Spin conditions in density-matrix bounds: H₃GeCH₂, (5e, 5o)

The model geometry is Cs, with these bond lengths in Å: Ge–C 1.92; C–H1, C–H2 1.09; Ge–H3 1.54; Ge–H4, Ge–H5 1.54. Angles: H3–Ge–C 111°, H4–Ge–C 110°, H1–C–Ge 122°. Dihedrals: H3–Ge–C–H1 −89°, H4–Ge–C–H1 31°, H5–Ge–C–H1 151°. H is the Coulomb Hamiltonian of 5 electrons in the 5 natural orbitals of a ²A′ CASSCF/cc-pVDZ solution, with 19 inner orbitals (14 a′, 5 a″) kept full. This finite model is defined by its integrals in double precision, and its lower bounds say nothing about the continuum.

Orbitals (Cs labels; main atomic weights):
1 (a′): σ(C–H); H1/H2 1s 44%, C 2s 30%
2 (a″): σ(C–H); C 2p 55%, H1/H2 1s 43%
3 (a′): C 2p
4 (a′): σ*(C–H); H1/H2 1s 53%, C 2s 31%
5 (a″): σ*(C–H); H1/H2 1s 55%, C 2p 41%

The determinant Φ with occupations |22100⟩ and unpaired spins up lies at −2116.0528 hartree. E is H's lowest doublet eigenvalue, in millihartree (mEh) from there, and −E will be called the correlation energy. How much does each way of imposing the spin tighten the lower bound, and can the bounds order the doublet and the quartet of this H?

Energy bounds are rounded outwards (lower ones down, upper ones up). The gaps and percentages that follow come from the printed numbers, and are rounded up where marked ≤.

⟨H⟩ is linear in the one- and two-electron density matrices (the moments), so its minimum under conditions that every state obeys is a lower bound, here certified in interval arithmetic. The minimizing moments are called the optimum. With annihilators a, occupations n = a†a and their total N, ⟨B†B⟩ ≥ 0 for any linear combination B of monomials aa (D), a†a† (Q) or a†a (G). For aaa (T1) or a†aa (T2), the three-electron terms cancel in ⟨B†B + BB†⟩ ≥ 0. T2′ is ⟨B†B + CC†⟩ ≥ 0, where C is of type a†aa and B adds single annihilators to it.

Full CI (39 ²A′ functions) gives a state Ψ with the leading weights |22100⟩ 0.979, |11111⟩ 0.0075, |20102⟩ 0.0041, |02120⟩ 0.0034, |12110⟩ 0.0029, |20120⟩ 0.0019 and occupations 1.981, 1.979, 1.000, 0.021, 0.018. Ψ proves E ≤ −35.788 and is numerically exact, so a lower bound's gap to that is its own slack. The lowest quartet (⁴A″, led by |21110⟩ 0.834, |12101⟩ 0.158) is at most 619.022 and the lowest sextet (⁶A′, led by |11111⟩ 1.00) is at most 1319.6.

With only ⟨X(N − 5)⟩ = 0, for X = 1 or a†a, every spin is admitted. ⟨X(S_z − 1/2)⟩ = 0 admits every S ≥ 1/2. ⟨S²⟩ = 3/4 can also be put on spin-averaged moments. One can also fix ⟨S²⟩ together with any S_z of the doublet. In the top component, S_z = 1/2, which is Ψ's and has 3 ↑ and 2 ↓ electrons, ⟨S₋S₊⟩ = 3/4 − 1/2×3/2 = 0, so ⟨XS₊⟩ = 0 as well.

Lower bounds on E, with gaps over the correlation energy:
imposed | moments | DQG | DQG+T1 | DQG+T1+T2′ | seconds | ⟨S²⟩ at DQG
no spin | 106 | −41.18 (15%) | −36.328 (1.5%) | −35.814 (0.073%) | 0.06/0.09/0.2 | 0.75
S², averaged | 106 | −41.16 (15%) | −36.188 (1.1%) | −35.814 (0.073%) | 0.04/0.06/0.3 | 0.75
S_z = 1/2 alone | 249 | −36.776 (2.8%) | −35.841 (0.15%) | −35.790 (≤ 0.0056%) | 0.1/0.2/0.8 | 0.75
S², S_z = 1/2, S₊ | 249 | −36.740 (2.7%) | −35.840 (0.15%) | −35.789 (≤ 0.0028%) | 0.1/0.2/1 | 0.75

The top component closes 82% of the averaged DQG gap.

Even in the top component, the DQG optimum violates T1, for example on orbitals 1, 2 [σ(C–H)], 3 [C 2p] and 4 [σ*(C–H)]. Take B₁ = a₄↓a₃↑a₂↑ and B₂ = a₃↓a₂↑a₁↑ (braces are anticommutators).
rounded mean of | Ψ | DQG
{B₁†, B₁} = n₂↑n₃↑n₄↓ + (1−n₂↑)(1−n₃↑)(1−n₄↓) = 1 − n₂↑ − n₃↑ − n₄↓ + n₂↑n₃↑ + n₂↑n₄↓ + n₃↑n₄↓ | 0.0052 | 0.0067
{B₂†, B₂} = n₁↑n₂↑n₃↓ + (1−n₁↑)(1−n₂↑)(1−n₃↓) | 0.0028 | 0.0009
{B₁†, B₂} = −[n₂↑ + (1−n₂↑)]a†₃↑a†₄↓a₃↓a₁↑ = −a†₃↑a†₄↓a₃↓a₁↑ | −0.0035 | −0.0039
In the last column the cross term's size exceeds the Cauchy–Schwarz limit √(0.0067×0.0009) = 0.0025. For B = B₁ + 2B₂, ⟨B†B + BB†⟩ = 0.0067 + 4×0.0009 − 4×0.0039 = −0.0053, against 0.0024 in Ψ. Alone, this 2×2 block gives E ≥ −36.708, closing 3.4% of the gap.

There too, the DQG optimum violates T2, for example on orbitals 1, 2 [σ(C–H)], 3 [C 2p] and 4 [σ*(C–H)]. Take B₁ = a†₃↓a₄↓a₂↑ and B₂ = a†₃↑a₂↑a₁↑.
rounded mean of | Ψ | DQG
{B₁†, B₁} = n₂↑(1−n₃↓)n₄↓ + (1−n₂↑)n₃↓(1−n₄↓) = n₃↓ − n₂↑n₃↓ + n₂↑n₄↓ − n₃↓n₄↓ | 0.0052 | 0.0060
{B₂†, B₂} = n₁↑n₂↑(1−n₃↑) + (1−n₁↑)(1−n₂↑)n₃↑ | 0.0028 | 0.0008
{B₁†, B₂} = −[n₂↑ + (1−n₂↑)]a†₃↑a†₄↓a₃↓a₁↑ = −a†₃↑a†₄↓a₃↓a₁↑ | −0.0035 | −0.0039
In the last column the cross term's size exceeds the Cauchy–Schwarz limit √(0.0060×0.0008) = 0.0022. For B = B₁ + 2B₂, ⟨B†B + BB†⟩ = 0.0060 + 4×0.0008 − 4×0.0039 = −0.0064, against 0.0024 in Ψ. Alone, this 2×2 block gives E ≥ −36.687, closing 5.6% of the gap.

With averaged moments, the DQG optimum violates T1, for example on orbitals 1, 2 [σ(C–H)] and 4 [σ*(C–H)]. Take B₁ = a₄↑a₂↓a₂↑ and B₂ = a₄↑a₁↓a₁↑.
rounded mean of | averaged Ψ | DQG
{B₁†, B₁} = n₂↑n₂↓n₄↑ + (1−n₂↑)(1−n₂↓)(1−n₄↑) = 1 − n₂↑ − n₂↓ − n₄↑ + n₂↑n₂↓ + n₂↑n₄↑ + n₂↓n₄↑ | 0.0090 | 0.0081
{B₂†, B₂} = n₁↑n₁↓n₄↑ + (1−n₁↑)(1−n₁↓)(1−n₄↑) | 0.0025 | 0.0004
{B₁†, B₂} = [n₄↑ + (1−n₄↑)]a†₂↑a†₂↓a₁↓a₁↑ = a†₂↑a†₂↓a₁↓a₁↑ | 0.0041 | 0.0051
In the last column the cross term's size exceeds the Cauchy–Schwarz limit √(0.0081×0.0004) = 0.0018. For B = B₁ − 2B₂, ⟨B†B + BB†⟩ = 0.0081 + 4×0.0004 − 4×0.0051 = −0.0107, against 0.0026 in the averaged Ψ.

The quartet is bounded with averaged moments and ⟨S²⟩ = 15/4. With the top component's bounds and the two trial energies, that encloses its height above the doublet.
conditions | quartet ≥ | at least | at most
DQG | 460.2 | 460.2 − (−35.788) = 495.988 | 619.022 − (−36.740) = 655.762
DQG+T1 | 471.6 | 471.6 − (−35.788) = 507.388 | 619.022 − (−35.840) = 654.862
DQG+T1+T2′ | 471.9 | 471.9 − (−35.788) = 507.688 | 619.022 − (−35.789) = 654.811
DQG proves that the doublet is the lower of the two in these orbitals, and the last rung pins the splitting to a width of 147.123, or 22% of the trial energies' difference.